A ladder of bounds on the lowest ¹Σg⁺, ³Σu⁺ and ¹Σu⁺ levels of H₅³⁺ (line, R = 2 bohr)

Two electrons move in the continuum around fixed nuclei: H(1), H(2), H(3), H(4) and H(5) lie on a line in that order, with spacing R, where R = 2. In atomic units Ĥ = h₁ + h₂ + 1/r₁₂, with h = −∇²/2 − 1/r_H(1) − 1/r_H(2) − 1/r_H(3) − 1/r_H(4) − 1/r_H(5). Energies omit the nuclear repulsion, 4·1/2 + 3·1/4 + 2·1/6 + 1/8 ≈ 3.208. The point group is D∞h, of whose rotations about the z axis only multiples of 45° are used to sort the states. In each of the sectors ¹Σg⁺ (totally symmetric), ³Σu⁺ (transforming like z) and ¹Σu⁺, the levels are E₀ ≤ E₁ ≤ …, with each multiplet counted once. Enclose E₀.

Bounds are rounded outwards (lower ones and ρ down, upper ones up). Percentage gaps come from the printed numbers.

The simplest bound unites the centres. With the hydrogen-like g_A = −∇²/2 − 5/r_A, h = (1/5)g_H(1) + (1/5)g_H(2) + (1/5)g_H(3) + (1/5)g_H(4) + (1/5)g_H(5), so dropping the repulsion and filling each g's shells gives at least −25 for singlets (1s²) and −15.625 for triplets (1s 2s). The states of h below −0.631 are counted by the eigenvalues above 1 of its Birman–Schwinger kernel. Expanding that in 1425 Sturmians, with a bound on the rest, shows that eigenvalue number 24 is at most 0.982, so there are only 23: 5×σg + 4×σu + 3×πu + 2×πg + δg + δu. Gaussian orbitals |i⟩ approximate those, and 2×σg + 2×σu + πu + πg more allow for correlation. Bounds on their residuals prove h ≥ Σ eᵢ|i⟩⟨i| − 0.631(1 − P), where P projects on all 31. These are the main ones used below, with their radius about the centre of charge, their mean inverse distance from each kind of centre (which shows where they sit) and their e:

orbital | √⟨r²⟩ | ⟨1/r_H(1)⟩ | ⟨1/r_H(2)⟩ | ⟨1/r_H(3)⟩ | e
1σg | 1.83 | 0.29 | 0.60 | 0.90 | −2.0699
1σu | 2.71 | 0.39 | 0.68 | 0.45 | −1.8537
2σg | 3.18 | 0.49 | 0.47 | 0.59 | −1.6107
2σu | 3.81 | 0.56 | 0.42 | 0.35 | −1.3293
3σg | 3.7 | 0.46 | 0.51 | 0.51 | −1.1177

¹Σg⁺ has 7·8/2 (σg⊗σg) + 6·7/2 (σu⊗σu) + 4·5/2 (πu⊗πu) + 3·4/2 (πg⊗πg) + 1·2/2 (δg⊗δg) + 1·2/2 (δu⊗δu) = 67 configurations. ³Σu⁺ has 7·6 (σg⊗σu) + 4·3 (πu⊗πg) + 1·1 (δg⊗δu) = 55 configurations. ¹Σu⁺ has 7·6 (σg⊗σu) + 4·3 (πu⊗πg) + 1·1 (δg⊗δu) = 55 configurations. Without repulsion a configuration has its bare energy, the sum of its e. A state with an electron outside P is only known to lie above −2.0699 − 0.631 = −2.7009, a ceiling on every bound from these orbitals. Bazley's projection restores part of the repulsion: by Cauchy–Schwarz, 1/r₁₂ is at least the operator that is (Q r₁₂ Q)⁻¹ on a set Q of configurations and 0 elsewhere, so that replacement lowers every level.

Alone in Q, a configuration is lifted by 1/⟨r₁₂⟩, which is less than its true ⟨1/r₁₂⟩, while the others stay at their bare energies. The lowest few are:

sector | configuration | bare | ⟨r₁₂⟩ | bare + 1/⟨r₁₂⟩ | ⟨1/r₁₂⟩
¹Σg⁺ | (1σg)² | −2.0699 − 2.0699 = −4.1398 | 2.310 | −3.71 | 0.593
¹Σg⁺ | (1σu)² | −1.8537 − 1.8537 = −3.7074 | 3.335 | −3.41 | 0.479
¹Σg⁺ | 1σg 2σg | −2.0699 − 1.6107 = −3.6806 | 3.142 | −3.36 | 0.522
¹Σg⁺ | (2σg)² | −1.6107 − 1.6107 = −3.2214 | 3.893 | −2.96 | 0.419
³Σu⁺ | 1σg 1σu | −2.0699 − 1.8537 = −3.9236 | 3.670 | −3.65 | 0.317
³Σu⁺ | 1σu 2σg | −1.8537 − 1.6107 = −3.4644 | 4.611 | −3.25 | 0.285
³Σu⁺ | 1σg 2σu | −2.0699 − 1.3293 = −3.3992 | 3.907 | −3.14 | 0.310
³Σu⁺ | 1σu 3σg | −1.8537 − 1.1177 = −2.9714 | 4.080 | −2.73 | 0.323
¹Σu⁺ | 1σg 1σu | −2.0699 − 1.8537 = −3.9236 | 2.228 | −3.47 | 0.606
¹Σu⁺ | 1σu 2σg | −1.8537 − 1.6107 = −3.4644 | 2.689 | −3.09 | 0.539
¹Σu⁺ | 1σg 2σu | −2.0699 − 1.3293 = −3.3992 | 3.806 | −3.14 | 0.397
¹Σu⁺ | 1σu 3σg | −1.8537 − 1.1177 = −2.9714 | 3.911 | −2.72 | 0.462

With Q made of all configurations of the lowest orbitals (38 s in all), each sector's first two levels are bounded as follows:

orbitals | size of Q in ¹Σg⁺ | E₀ ≥ | E₁ ≥ | size of Q in ³Σu⁺ | E₀ ≥ | E₁ ≥ | size of Q in ¹Σu⁺ | E₀ ≥ | E₁ ≥
1 | 1 | −3.7074 | −3.7069 | 0 | −3.9236 | −3.4644 | 0 | −3.9236 | −3.4644
2 | 2 | −3.7070 | −3.6806 | 1 | −3.6511 | −3.4644 | 1 | −3.4749 | −3.4644
3 | 4 | −3.7044 | −3.3846 | 2 | −3.6421 | −3.3992 | 2 | −3.4744 | −3.3992
4 | 6 | −3.7038 | −3.3740 | 4 | −3.6382 | −3.2082 | 4 | −3.4677 | −3.1228
7 | 10 | −3.7011 | −3.3682 | 6 | −3.6375 | −3.2026 | 6 | −3.4660 | −3.1080
11 | 18 | −3.6977 | −3.3644 | 13 | −3.6365 | −3.2021 | 13 | −3.4603 | −3.1050
23 | 36 | −3.6963 | −3.3616 | 27 | −3.6358 | −3.2001 | 27 | −3.4582 | −3.0995
27 | 51 | −3.6939 | −3.3581 | 39 | −3.6353 | −3.1987 | 39 | −3.4570 | −3.0963
31 | 67 | −3.6930 | −3.3549 | 55 | −3.6346 | −3.1970 | 55 | −3.4527 | −3.0909

For a normalized ψ of K symmetrized correlated Gaussians, λ = ⟨Ĥ⟩ is an upper bound and r = (Ĥ − λ)ψ is the residual. If λ < ρ ≤ E₁, then (Ĥ − E₀)(Ĥ − ρ) ≥ 0, which gives Temple's E₀ ≥ λ − ‖r‖²/(ρ − λ). Even with half its kinetic energy, h is certified to stay above −3. So with T the electrons' kinetic energy and any s > 0, Ĥ + c ≥ (T + s)/2 for c = 6 + s/2. Dividing the product by Ĥ + c discounts the residual's short wavelengths, and gives the weighted bound E₀ ≥ λ − μ(ρ + c)/(ρ − λ) for a certified μ ≥ 2⟨r|(T + s)⁻¹|r⟩. Both norms are rounded up far enough to cover the rounding of λ.

¹Σg⁺ has ρ = −3.355, s = 1 and c = 6.5:

K | λ | ‖r‖² | μ | Temple's bound | weighted bound | seconds
4 | −3.631 | 0.807 | 0.0926 | −6.56 | −4.687 | 0.2
8 | −3.663 | 0.584 | 0.0411 | −5.56 | −4.083 | 0.5
16 | −3.678 | 0.416 | 0.0137 | −4.97 | −3.812 | 1.0
32 | −3.6829 | 0.218 | 0.00315 | −4.348 | −3.7132 | 2.1
64 | −3.68404 | 0.113 | 0.000470 | −4.028 | −3.68854 | 6.2
128 | −3.684204 | 0.0372 | 4.07×10⁻⁵ | −3.798 | −3.684593 | 22
256 | −3.6842180 | 0.0142 | 3.72×10⁻⁶ | −3.7274 | −3.6842536 | 110

In the last row ρ − λ = 0.3292180, so the weighted bound subtracts 3.72×10⁻⁶·3.145/0.3292180 ≤ 0.0000356.

³Σu⁺ has ρ = −3.197, s = 1 and c = 6.5:

K | λ | ‖r‖² | μ | Temple's bound | weighted bound | seconds
4 | −3.584 | 0.817 | 0.0847 | −5.70 | −4.307 | 0.3
8 | −3.616 | 0.565 | 0.0308 | −4.97 | −3.859 | 0.6
16 | −3.6278 | 0.376 | 0.00945 | −4.501 | −3.7003 | 1.4
32 | −3.6312 | 0.188 | 0.00205 | −4.065 | −3.6468 | 3.1
64 | −3.63202 | 0.0814 | 0.000272 | −3.820 | −3.63409 | 8.6
128 | −3.632112 | 0.0322 | 2.52×10⁻⁵ | −3.7062 | −3.632304 | 28
256 | −3.6321203 | 0.0118 | 2.43×10⁻⁶ | −3.6593 | −3.6321388 | 100

In the last row ρ − λ = 0.4351203, so the weighted bound subtracts 2.43×10⁻⁶·3.303/0.4351203 ≤ 0.0000185.

¹Σu⁺ has ρ = −3.091, s = 1 and c = 6.5:

K | λ | ‖r‖² | μ | Temple's bound | weighted bound | seconds
4 | −3.369 | 0.804 | 0.103 | −6.27 | −4.633 | 0.3
8 | −3.415 | 0.624 | 0.0508 | −5.35 | −3.950 | 0.6
16 | −3.433 | 0.419 | 0.0160 | −4.66 | −3.593 | 1.2
32 | −3.4398 | 0.234 | 0.00368 | −4.111 | −3.4758 | 2.7
64 | −3.44114 | 0.124 | 0.000575 | −3.796 | −3.44674 | 8.4
128 | −3.441347 | 0.0442 | 5.26×10⁻⁵ | −3.568 | −3.441859 | 28
256 | −3.4413644 | 0.0172 | 5.49×10⁻⁶ | −3.4905 | −3.4414179 | 110

In the last row ρ − λ = 0.3503644, so the weighted bound subtracts 5.49×10⁻⁶·3.409/0.3503644 ≤ 0.0000535.

Here are the lower bounds together. In brackets is each one's gap to the best upper bound, relative to the ionization energy (the ion's ground energy, from a separate trial function, less this level's upper bound: −2.070 + 3.684 = 1.614 for ¹Σg⁺, −2.070 + 3.632 = 1.562 for ³Σu⁺, −2.070 + 3.441 = 1.371 for ¹Σu⁺).

method | ¹Σg⁺ | ³Σu⁺ | ¹Σu⁺
united centres | −25 (1321%) | −15.625 (768%) | −25 (1572%)
bare | −4.1398 (28%) | −3.9236 (19%) | −3.9236 (35%)
Bazley, one configuration | −3.7074 (1.4%) | −3.6511 (1.2%) | −3.4749 (2.4%)
Bazley, 31 orbitals | −3.6930 (0.54%) | −3.6346 (0.16%) | −3.4527 (0.83%)
Temple | −3.7274 (2.7%) | −3.6593 (1.7%) | −3.4905 (3.6%)
weighted | −3.6842536 (0.0022%) | −3.6321388 (0.0012%) | −3.4414179 (0.0039%)
E₀ ∈ | [−3.6842536, −3.6842180] | [−3.6321388, −3.6321203] | [−3.4414179, −3.4413644]

³Σu⁺ − ¹Σg⁺ is in [0.0520792, 0.0521333], and the first row whose bound on ³Σu⁺ proves that order is "Bazley, one configuration". ¹Σu⁺ − ¹Σg⁺ is in [0.2428001, 0.2428892], and the first row whose bound on ¹Σu⁺ proves that order is "Bazley, one configuration". Adding at least 3.208 for the centres puts ¹Σg⁺ above −0.477, at least 0.523 above separated ground-state H + H + H⁺ + H⁺ + H⁺ (−1/2 − 1/2 = −1). Adding at least 3.208 for the centres puts ³Σu⁺ above −0.425, at least 0.575 above separated ground-state H + H + H⁺ + H⁺ + H⁺. The lowest triplet is ³Σu⁺, as the same methods give ³Σg⁺ ≥ −3.3737, ³Πu ≥ −2.9587, ³Πg ≥ −2.8341 and at least −2.7009 in every other sector. The last trial functions have these means, which are not bounds (Σ runs over the electrons, and equivalent centres are averaged):

state | kinetic energy | r₁₂ | 1/r₁₂ | Σ1/r_H(1) | Σ1/r_H(2) | Σ1/r_H(3)
¹Σg⁺ | 1.157 | 3.63 | 0.344 | 0.676 | 1.244 | 1.346
³Σu⁺ | 1.276 | 4.25 | 0.267 | 0.738 | 1.268 | 1.163
¹Σu⁺ | 1.259 | 3.33 | 0.378 | 0.757 | 1.086 | 1.392